Weighted clusters for the spin-1/2 XXZ model on the checkerboard lattice, J = (−1, −1), Δ = −2

Spins 1/2 sit on the infinite checkerboard lattice (a square lattice with both diagonals in every other square). Its 2D cell has two sites (A1, A2), and A2(1,0) is A2 shifted by (1,0) cells. Each cell's six bonds form two symmetry classes:
class 1, J₁ = −1: A1–A2, A1–A2(1,0), A1–A2(0,1), A1–A2(1,1) (making a connected net)
class 2, J₂ = −1: A1–A1(0,1), A2–A2(1,0) (making chains)
H = Σ J (SˣᵢSˣⱼ + SʸᵢSʸⱼ + Δ SᶻᵢSᶻⱼ) counts each bond once, with Δ = −2 and ħ = 1. Bound the ground-state energy per site, e.

Bounds are rounded outwards (lower ones down, upper ones up). Unless stated otherwise, gaps and percentages come from the printed numbers.

Let t₁, t₂ be the means of ⟨SˣSˣ + SʸSʸ⟩ over each class and z₁, z₂ those of ⟨SᶻSᶻ⟩ over each class. Then e = −2t₁ − t₂ + 4z₁ + 2z₂. One bond splits by its total Sᶻ, with levels −1, 0, 0.5. Term by term, e ≥ −3 × 1 = −3.0000.

Any state bounds e from above. These repeat a unit along the given cell vectors, perhaps with commuting or disjoint gates on top, so that interval arithmetic can evaluate them on the infinite lattice.
optimized unit | repeated by | e ≤
two unentangled spins | (1,0) (0,1) | −0.75 + 10⁻⁶
two spins with 6 commuting gates exp(−iθSᶻSᶻ), one a bond, in local axes | (1,0) (0,1) | −1.0033
one 16-site cluster | (2,2) (2,−2) | −0.9524
one 16-site cluster joined by three 4-site gates | (2,2) (2,−2) | −1.0241

For Anderson's cluster bound, spread one cell's total couplings, −4 for t₁, −2 for t₂, 8 for z₁ and 4 for z₂, over the matching terms in a cluster, to make an operator W. Averaged over its symmetry copies, ⟨W⟩ = 2e in the ground state, so e ≥ λ/2 for its lowest eigenvalue λ. The weights can be tuned, and other terms added with weights that cancel over equivalent places, since neither changes that average. These are six of 50 clusters tried with tuned weights, each the best trade-off of bound and simplicity in its size range, except V, picked as a weaker contrast:
I, A1 with four of its six neighbours: A1, A2, A2(1,0), A1(0,−1), A2(0,1)
II, A1 with its six neighbours: A1, A1(0,1), A1(0,−1), A2, A2(1,0), A2(0,1), A2(1,1)
III, a class-2 bond with seven of its eight neighbours: A1, A1(0,1), A2(0,1), A2(1,1), A2, A2(1,0), A1(0,−1), A2(0,2), A2(1,2)
IV, a class-1 square with its eight neighbours: A1, A2, A1(−1,0), A2(0,1), A1(0,1), A1(0,−1), A2(1,0), A2(−1,0), A1(−1,1), A1(−1,−1), A2(1,1), A2(−1,1)
V, a tetrahedron with eight of its twelve neighbours: A1, A2, A1(0,−1), A2(1,0), A1(1,0), A1(−1,0), A2(0,1), A2(0,−1), A1(1,−1), A1(−1,−1), A2(1,1), A2(1,−1)
VI, a class-1 square with its eight neighbours and two further sites: A1, A2, A1(−1,0), A2(0,1), A1(0,−1), A1(−1,−1), A2(1,0), A2(−1,0), A1(0,1), A1(−1,1), A2(1,1), A2(−1,1), A1(1,0), A1(−2,0)

The table has certified lower bounds on e, with the number of free weights in brackets. The gap is from a row's best bound to the best trial state's energy, relative to that energy's magnitude, 1.0241.
cluster | sites | bonds by class | equal weights | tuned weights | added pair terms | added four-site terms | gap | seconds
I | 5 | 5+2 | −1.4020 | −1.2801 (10) | none free | −1.2799 (15) | 25% | 0.1
II | 7 | 8+4 | −1.2665 | −1.1196 (4) | none free | −1.1194 (6) | 9.3% | 0.4
III | 9 | 10+5 | −1.2657 | −1.1072 (16) | −1.1032 (24) | not run | 7.7% | 1
IV | 12 | 16+8 | −1.1874 | −1.0858 (4) | −1.0823 (8) | not run | 5.7% | 2
V | 12 | 16+6 | −1.2950 | −1.1927 (6) | −1.1926 (8) | not run | 16% | 1
VI | 14 | 20+8 | −1.1936 | −1.0819 (10) | −1.0759 (34) | not run | 5.1% | 13
On VI, tuned weights close 66% of the gap from −1.1936 and added pair terms 3.5%. The 9 sites of III beat the 12 of V by 0.0894.

Number the sites of IV from 1 to 12. Each row's terms share its weight evenly.
for | terms | equal weight | mean in a ground state of that W | tuned weight
t₁ | 1–2, 1–4, 2–3, 3–4 | −1 | 0.236 | −3.54
t₁ | 1–7, 1–11, 2–6, 2–10, 3–8, 3–12, 4–5, 4–9 | −2 | 0.258 | −1.11
t₁ | 5–11, 6–7, 8–10, 9–12 | −1 | 0.380 | 0.65
t₂ | 1–5, 1–6, 2–7, 2–8, 3–9, 3–10, 4–11, 4–12 | −2 | 0.258 | −2
z₁ | 1–2, 1–4, 2–3, 3–4 | 2 | −0.055 | 1.56
z₁ | 1–7, 1–11, 2–6, 2–10, 3–8, 3–12, 4–5, 4–9 | 4 | −0.045 | 4.96
z₁ | 5–11, 6–7, 8–10, 9–12 | 2 | −0.130 | 1.48
z₂ | 1–5, 1–6, 2–7, 2–8, 3–9, 3–10, 4–11, 4–12 | 4 | −0.045 | 4
Equal weights let z₁ be −0.130 on 5–11 but −0.045 on the equivalent 1–7. Tuning gives these two terms the weights 0.37 and 0.62, and both means become −0.053 in a mixture of the tuned W's lowest states. For total Sᶻ = 0, 1, 2, 3, 4, W's lowest levels are −2.1717, −2.1588, −2.1187, −1.8969, −1.1914, and no other sector goes below the least of them. With these rounded weights, interval Cholesky factorization proves W ≥ −2.1717, so e ≥ −1.0859. The table's −1.0858 comes from a separate certificate, with the weights tuned to seven decimals.

That optimum still tells apart operators that the lattice makes equivalent. Added terms equalize the sets (a) and (b) in turn, each the best of up to four tried, using two of the four further free weights.
set | added terms | mean just before its turn | weight
(a) | SˣSˣ + SʸSʸ on 1–8, 1–12, 2–5, 2–9, 3–7, 3–11, 4–6, 4–10 | 0.200 | −0.46
(a) | SˣSˣ + SʸSʸ on 5–7, 5–12, 6–8, 6–11, 7–10, 8–9, 9–11, 10–12 | 0.228 | 0.46
(b) | SˣSˣ + SʸSʸ on 1–3, 2–4 | 0.200 | −0.27
(b) | SˣSˣ + SʸSʸ on 5–9, 6–10, 7–11, 8–12 | 0.225 | 0.27
The eight earlier weights are now −2.5, −2.2, 0.7, −2, 2.84, 3.88, 1.28, 4. With this rounding, W ≥ −2.1671, so e ≥ −1.0836, a gain of 0.0023. With unrounded weights, the two steps bring 29% and 71% of the gain. The table's −1.0823 comes from a separate certificate, with all eight free weights tuned to seven decimals.

The best lower bound is the table's entry for VI with added pair terms, whose certificate isn't printed. So −1.0759 ≤ e ≤ −1.0241, which is 0.2741 to 0.3259 below the unentangled state's −0.75. Diagonalizing 16 sites with periods (2,2) (2,−2) gives an uncertified −1.0700.
uncertified mean | optimum of cluster VI | best trial state | difference × coefficient in e
t₁ | 0.2602 | 0.2521 | 0.0162
t₂ | 0.2618 | 0.2479 | 0.0139
z₁ | −0.0505 | −0.0462 | 0.0172
z₂ | −0.0458 | −0.0435 | 0.0046
The last column adds up to 0.0519, which differs from cluster VI's gap of 0.0518 owing to rounding.

Retuning cluster IV, without added terms, at other values of Δ gives these bounds, beside its uncertified means:
Δ | e ≥ | t₁ | t₂ | z₁ | z₂
−3.5 | −1.3267 | 0.24 | 0.24 | −0.06 | −0.04
−3 | −1.2420 | 0.25 | 0.25 | −0.06 | −0.04
−2.5 | −1.1616 | 0.26 | 0.25 | −0.06 | −0.04
−1.5 | −1.0149 | 0.27 | 0.27 | −0.05 | −0.04
−1 | −0.9492 | 0.27 | 0.27 | −0.04 | −0.04
0 | −0.8355 | 0.28 | 0.28 | −0.03 | −0.03
Used as a trial state at another Δ, the original ground state has energy e + (−2z₁ − z₂)(Δ + 2), which can't be below that row's bound. Since e ≤ −1.0241, Δ = 0 gives 2z₁ + z₂ ≤ (−0.8355 + 1.0241)/(−2) ≤ −0.094 and Δ = −3.5 gives 2z₁ + z₂ ≥ (−1.3267 + 1.0241)/1.5 ≥ −0.202.